Bazley's bounds for two anyons with statistics parameter 1/3 in a trap, with inverse-quartic repulsion

Two anyons in a plane gain the phase exp(iπα), α = 1/3, on exchange, and their wavefunction vanishes at contact. They have H = ½(p₁² + p₂² + r₁² + r₂²) + V in oscillator units, with V = 30/r⁴ at distance r. E is the lowest level with relative angular momentum α and an unexcited centre of mass.

Bounds are rounded outwards (lower ones down, upper ones up). Gaps come from the printed numbers.

Write the state as f(r) times the free r^(1/3) exp(−r²/4). On f, H = 7/3 + K + V, and means ⟨…⟩ have the weight r^(5/3) exp(−r²/2). Here Krᵏ = k rᵏ − k(k + 2/3) rᵏ⁻², so Kr² = −16/3 + 2r². ⟨Krᵏ⟩ = 0 gives ⟨r²⟩ = 8/3, ⟨r⁴⟩ = 112/9, ⟨r⁶⟩ = 2240/27 and ⟨r⁸⟩ = 58240/81.

K has eigenfunctions f₀ = 1 and f₁ = 1 − (3/8)r², at 0 and 2, and ⟨f₁²⟩ = ⟨1 − (3/4)r² + (9/64)r⁴⟩ = 1 − 2 + 7/4 = 3/4. If P projects on the first n, Schwarz's inequality gives Bazley's V ≥ P(PV⁻¹P)⁻¹P. K plus this smaller operator is an n × n matrix with all other levels untouched, so its levels are lower bounds. V⁻¹ = r⁴/30 needs
⟨f₀|r⁴|f₀⟩ = ⟨r⁴⟩ = 112/9
⟨f₀|r⁴|f₁⟩ = ⟨r⁴ − (3/8)r⁶⟩ = 112/9 − 280/9 = −56/3
⟨f₁|r⁴|f₁⟩ = ⟨r⁴ − (3/4)r⁶ + (9/64)r⁸⟩ = 112/9 − 560/9 + 910/9 = 154/3.
Normalized, V⁻¹ ≈ [[0.4148, −0.7185], [−0.7185, 2.281]], which is inverted before rounding.
n = 1 gives the level 30/(112/9) ≈ 2.411, but f₁ stays at 2, so only E − 7/3 ≥ 2.
For n = 2, inverting and adding K gives [[5.304, 1.670], [1.670, 2.964]], with lowest eigenvalue 4.134 − √(1.17² + 1.670²) ≈ 2.095 < 4, so E − 7/3 ≥ 2.094.

Against the weight's r^(5/3), ⟨r⁻⁴⟩ diverges, so first-order theory gives no upper bound. Here are the bounds on E − 7/3, with gaps relative to V's shift of this level, about 2.24.
n | lower | below the final upper bound
1 | 2.000 | 11%
2 | 2.094 | 6.5%
4 | 2.194 | 2.1%
8 | 2.2374 | 0.13%
16 | 2.24014 | 0.0065%
32 | 2.240266 | 0.00092%
The last step divides the gap by 0.0065/0.00092 ≈ 7.1. Inner projections and Rayleigh–Ritz on 24 powers of r, odd ones included and the trial ones starting at r (0.22 s), give 2.240286468 ≤ E − 7/3 ≤ 2.240286510. Altogether 4.573619801 ≤ E ≤ 4.573619844.